Closed walks for free fermions on an infinite orthogonal-dimer chain

Each site has one fermion mode, and the number of particles is free. H is the sum of h over all shifts of the site numbers by multiples of 4. Enclose the ground-state energy per cell, e₀, for
  (a) h = (−c₁†c₂ − c₁†c₃ − c₂†c₃ − c₂†c₄ − c₃†c₄ − c₄†c₅ + h.c.)
  (b) h = (−c₁†c₂ − c₁†c₃ − 2c₂†c₃ − 2c₂†c₄ − 2c₃†c₄ − 2c₄†c₅ + h.c.) − c₁†c₁ + c₂†c₂ + c₃†c₃ + c₄†c₄
  (c) h = (−2c₁†c₂ − 2c₁†c₃ − c₂†c₃ − 2c₂†c₄ − 2c₃†c₄ − c₄†c₅ + h.c.)
  (d) h = (−c₁†c₂ − c₁†c₃ − 2c₂†c₃ − 2c₂†c₄ − 2c₃†c₄ − c₄†c₅ + h.c.) + c₁†c₁

Bounds, including intermediate ones, are rounded outwards (lower ones down, upper ones up). Percentages come from the rounded numbers as printed.

(a) Let T be the one-particle matrix, with traces per cell. Filling its negative levels gives e₀ = (tr T − S)/2, with S = tr |T|. S is bounded through the traces of powers of T, which are sums over closed walks. Here tr T = 0. Applied to each site's unit vector, T, T² and T³ give the nonzero amplitudes (with × marking repeats)
  site 1 (and 4, in another order): {−1 ×3}, {1 ×4, 2, 3}, {−6 ×2, −5, −2 ×4, −1 ×2}
  site 2 (and 3): {−1 ×3}, {1 ×4, 2, 3}, {−6 ×2, −5, −4, −1 ×6}
Their squared norms add up to tr T² = 2·3 + 2·3 = 12, tr T⁴ = 2·17 + 2·17 = 68 and tr T⁶ = 2·115 + 2·119 = 468. By Hölder's inequality, √((tr T²)³/tr T⁴) ≤ S ≤ √(n tr T²) for n sites. That is √(12³/68) ≤ S ≤ √(4·12), or 5.0410 ≤ S ≤ 6.9283.

By the rows' sums of absolute values, every level has a size x between 0 and 3. Sum over the levels a polynomial that is nonnegative there, and whose only odd power is x:
  (2x − 3)²(3 − x)(x + 6) = −4x⁴ + 99x² − 243x + 162, so S ≤ (−4·68 + 99·12 + 162·4)/243 = 1564/243 ≤ 6.4363
  (2x² − 7x + 5)²(4x² + 28x + 59) = 16x⁶ − 272x⁴ + 2211x² − 3430x + 1475, so S ≤ (16·468 − 272·68 + 2211·12 + 1475·4)/3430 ≤ 6.2461
  x(x − 2)²(3 − x)(7x² + 49x + 100) = −7x⁶ + 131x⁴ − 1012x² + 1200x, so S ≥ (7·468 − 131·68 + 1012·12)/1200 = 407/75 ≥ 5.4266
Finally, e₀ = −S/2.

Hence −3.1231 ≤ e₀ ≤ −2.7133, a gap of 15% of the upper bound's depth below the spectrum's mean (at 0). A grid of wavevectors gives −3.020 (uncertified).

(b) Here tr T = 2. Applied to each site's unit vector, T, T² and T³ give the nonzero amplitudes
  site 1: {−2, −1 ×3}, {2 ×2, 4 ×3, 7}, {−30, −17 ×2, −11, −8 ×2, −4 ×3}
  site 2 (and 3): {−2 ×2, −1, 1}, {1, 2 ×2, 4, 10}, {−30, −21, −17, −4 ×5, −2, 6}
  site 4: {−2 ×3, 1}, {2 ×2, 4, 13}, {−30 ×3, −8 ×2, −4, −2 ×2, 13}
So tr T² = 7 + 2·10 + 13 = 40, tr T⁴ = 105 + 2·125 + 193 = 548 and tr T⁶ = 1775 + 2·1750 + 3021 = 8296. By Hölder's inequality, √(40³/548) ≤ S ≤ √(4·40), or 10.8068 ≤ S ≤ 12.6492.

Now x ≤ 7:
  (x − 3)²(7 − x)(x + 13) = −x⁴ + 118x² − 600x + 819, so S ≤ (−548 + 118·40 + 819·4)/600 = 931/75 ≤ 12.4134
  (x² − 6x + 8)²(x² + 12x + 44) = x⁶ − 48x⁴ + 1200x² − 3456x + 2816, so S ≤ (8296 − 48·548 + 1200·40 + 2816·4)/3456 = 191/16 = 11.9375
Finally, e₀ = (2 − S)/2.

Hence −4.9688 ≤ e₀ ≤ −4.4034, a gap of 10% of the upper bound's depth below the spectrum's mean (at 1). A grid of wavevectors gives −4.781.

(c) Here tr T = 0. Applied to each site's unit vector, T, T² and T³ give the nonzero amplitudes
  site 1 (and 4): {−2 ×2, −1}, {2 ×4, 8, 9}, {−36 ×2, −17, −8 ×4, −2 ×2}
  site 2 (and 3): {−2 ×2, −1}, {2 ×4, 8, 9}, {−36 ×2, −17, −16, −4 ×4, −2 ×2}
So tr T² = 2·9 + 2·9 = 36, tr T⁴ = 2·161 + 2·161 = 644 and tr T⁶ = 2·3145 + 2·3209 = 12708. By Hölder's inequality, √(36³/644) ≤ S ≤ √(4·36), or 8.5115 ≤ S ≤ 12.

Now x ≤ 5:
  (x − 2)²(5 − x)(x + 9) = −x⁴ + 57x² − 196x + 180, so S ≤ (−644 + 57·36 + 180·4)/196 = 76/7 ≤ 10.8572
  (x² − 6x + 7)²(x² + 12x + 43) = x⁶ − 51x⁴ + 1191x² − 3024x + 2107, so S ≤ (12708 − 51·644 + 1191·36 + 2107·4)/3024 = 1948/189 ≤ 10.3069
Finally, e₀ = −S/2.

Hence −5.1535 ≤ e₀ ≤ −4.2557, a gap of 21% of the upper bound's depth below the spectrum's mean (at 0). A grid of wavevectors gives −4.922.

(d) Here tr T = 1. Applied to each site's unit vector, T, T² and T³ give the nonzero amplitudes
  site 1: {−1 ×3, 1}, {−1, 1 ×2, 2 ×2, 4 ×2}, {−14 ×2, −12, −4 ×3, −2 ×2, 3}
  site 2 (and 3): {−2 ×2, −1}, {1 ×2, 2, 4, 5, 9}, {−30, −27, −19, −14, −2 ×5, −1}
  site 4: {−2 ×2, −1}, {−1, 1 ×2, 4 ×3, 9}, {−30 ×2, −15, −12, −4 ×3, −1 ×2}
So tr T² = 4 + 2·9 + 9 = 31, tr T⁴ = 43 + 2·128 + 132 = 431 and tr T⁶ = 601 + 2·2207 + 2219 = 7234. By Hölder's inequality, √(31³/431) ≤ S ≤ √(4·31), or 8.3138 ≤ S ≤ 11.1356.

Now x ≤ 5:
  (x − 2)²(5 − x)(x + 9) = −x⁴ + 57x² − 196x + 180, so S ≤ (−431 + 57·31 + 180·4)/196 = 514/49 ≤ 10.4898
  (x² − 6x + 7)²(x² + 12x + 43) = x⁶ − 51x⁴ + 1191x² − 3024x + 2107, so S ≤ (7234 − 51·431 + 1191·31 + 2107·4)/3024 ≤ 10.1198
  x(x − 3)²(5 − x)(11x² + 121x + 384) = −11x⁶ + 518x⁴ − 9531x² + 17280x, so S ≥ (11·7234 − 518·431 + 9531·31)/17280 ≥ 8.7833
Finally, e₀ = (1 − S)/2.

Hence −4.5599 ≤ e₀ ≤ −3.8916, a gap of 15% of the upper bound's depth below the spectrum's mean (at 1/2). A grid of wavevectors gives −4.340.